A Robin wall in a linear-plus-cubic potential

(a) A particle on x > 0, with ψ′(0) = −3ψ(0), has H = −d²/dx² + V with V = 9x³ − 4x (ħ²/2m = 1). Enclose its lowest energy E₀.
(b) As in (a), with V = 9x³ − 9x.

Bounds are rounded outwards (lower ones down, upper ones up). Gaps and percentages come from the rounded numbers as printed.

(a) The energy is ∫(ψ′² + Vψ²) − 3ψ(0)². Completing the square with any W gives ∫((ψ′ + Wψ)² + Uψ²), with U = V + W′ − W², plus a boundary term. The boundary term is (W(0) − 3)ψ(0)², so W(0) = 3 gives E₀ ≥ inf U.

For W = 3, U = 9x³ − 4x − 9, and
  U + 201/20 = 9x³ − 4x + 21/20 = (x − 1/3)²(9x + 1) + 5(x − 13/30)² ≥ 0
so E₀ ≥ −201/20 = −10.05.

With W = 3 + ax, inf U is largest near a = −0.551. For W = 3 − x/2, U = 9x³ − 4x − 1/2 − (x²/4 − 3x + 9), and
  U + 241/25 = 9x³ − x²/4 − x + 7/50 = (x − 1/5)²(9x + 33/10) + (1/20)(x − 2/5)² ≥ 0
so E₀ ≥ −241/25 = −9.64.

Upper bound. In this form of the energy a trial state needs no condition at 0. Take ψ = φ = e^(−3x), so that ψ′/φ = −3. Averaging over the normalized φ², ⟨xⁿ⁺¹⟩/⟨xⁿ⟩ = (n + 1)/6, so ⟨x⟩ = 1/6 and ⟨x³⟩ = 1/36. Then
  kinetic = 9
  potential = ⟨9x³ − 4x⟩ = 1/4 − 2/3 = −5/12
Also ψ(0)²/∫φ² = 6, so E₀ ≤ (9 − 5/12 − 18) = −113/12 < −9.416.

So −9.640 ≤ E₀ ≤ −9.416, a gap of 38% of the height above the sum of min V and the bare contact level (0.591). Numerically (uncertified) E₀ ≈ −9.4353. On the same scale the lower bounds −10.050 and −9.640 miss it by 104% and 35%, and the upper by 3.3%.

(b) The boundary term is (W(0) − 3)ψ(0)², so W(0) = 3 gives E₀ ≥ inf U.

For W = 3, U = 9x³ − 9x − 9, and
  U + 25/2 = 9x³ − 9x + 7/2 = 9x(x − 3/5)² + (54/5)(x − 17/30)² + 4/125 ≥ 0
so E₀ ≥ −25/2 = −12.5.

With W = 3 + ax, inf U is largest near a = −1.48. For W = 3 − 3x/2, U = 9x³ − 9x − 3/2 − (9x²/4 − 9x + 9), and
  U + 505/48 = 9x³ − 9x²/4 + 1/48 = (x − 1/6)²(9x + 3/4) ≥ 0
so E₀ ≥ −505/48 > −10.521.

With W = 3 + ax/(x + 2), inf U is largest near a = −2.87. For W = 3 − 14x/(5(x + 2)), U = 9x³ − 9x − 28/(5(x + 2)²) − (x + 30)²/(25(x + 2)²), and
  (x + 2)²(U + 419/40) = 9x⁵ + 36x⁴ + 27x³ − 5113x²/200 + 7x/2 + 3/10 = x(x − 1/3)²(9x² + 42x + 54) + (125/24)(x − 6/25)² + 14x²/25 ≥ 0
so E₀ ≥ −419/40 = −10.475.

Upper bound. Take ψ = (1 − x/3)φ with φ = e^(−5x/2), so that ψ′/φ = 5x/6 − 17/6. Averaging over the normalized φ², ⟨xⁿ⁺¹⟩/⟨xⁿ⟩ = (n + 1)/5, so ⟨x⟩ = 1/5, ⟨x²⟩ = 2/25, ⟨x³⟩ = 6/125, ⟨x⁴⟩ = 24/625 and ⟨x⁵⟩ = 24/625. Then
  norm = ⟨x²/9 − 2x/3 + 1⟩ = 2/225 − 2/15 + 1 = 197/225
  kinetic = ⟨25x²/36 − 85x/18 + 289/36⟩ = 1/18 − 17/18 + 289/36 = 257/36
  potential = ⟨x⁵ − 6x⁴ + 8x³ + 6x² − 9x⟩ = 24/625 − 144/625 + 48/125 + 12/25 − 9/5 = −141/125
Also ψ(0)²/∫φ² = 5, so E₀ ≤ (257/36 − 141/125 − 15)/(197/225) = −40451/3940 < −10.266.

So −10.475 ≤ E₀ ≤ −10.266, a gap of 9.6% of the height above the sum of min V and the bare contact level (2.18). Numerically (uncertified) E₀ ≈ −10.2846. On the same scale the lower bounds −12.500, −10.521 and −10.475 miss it by 102%, 11% and 8.7%, and the upper by 0.85%.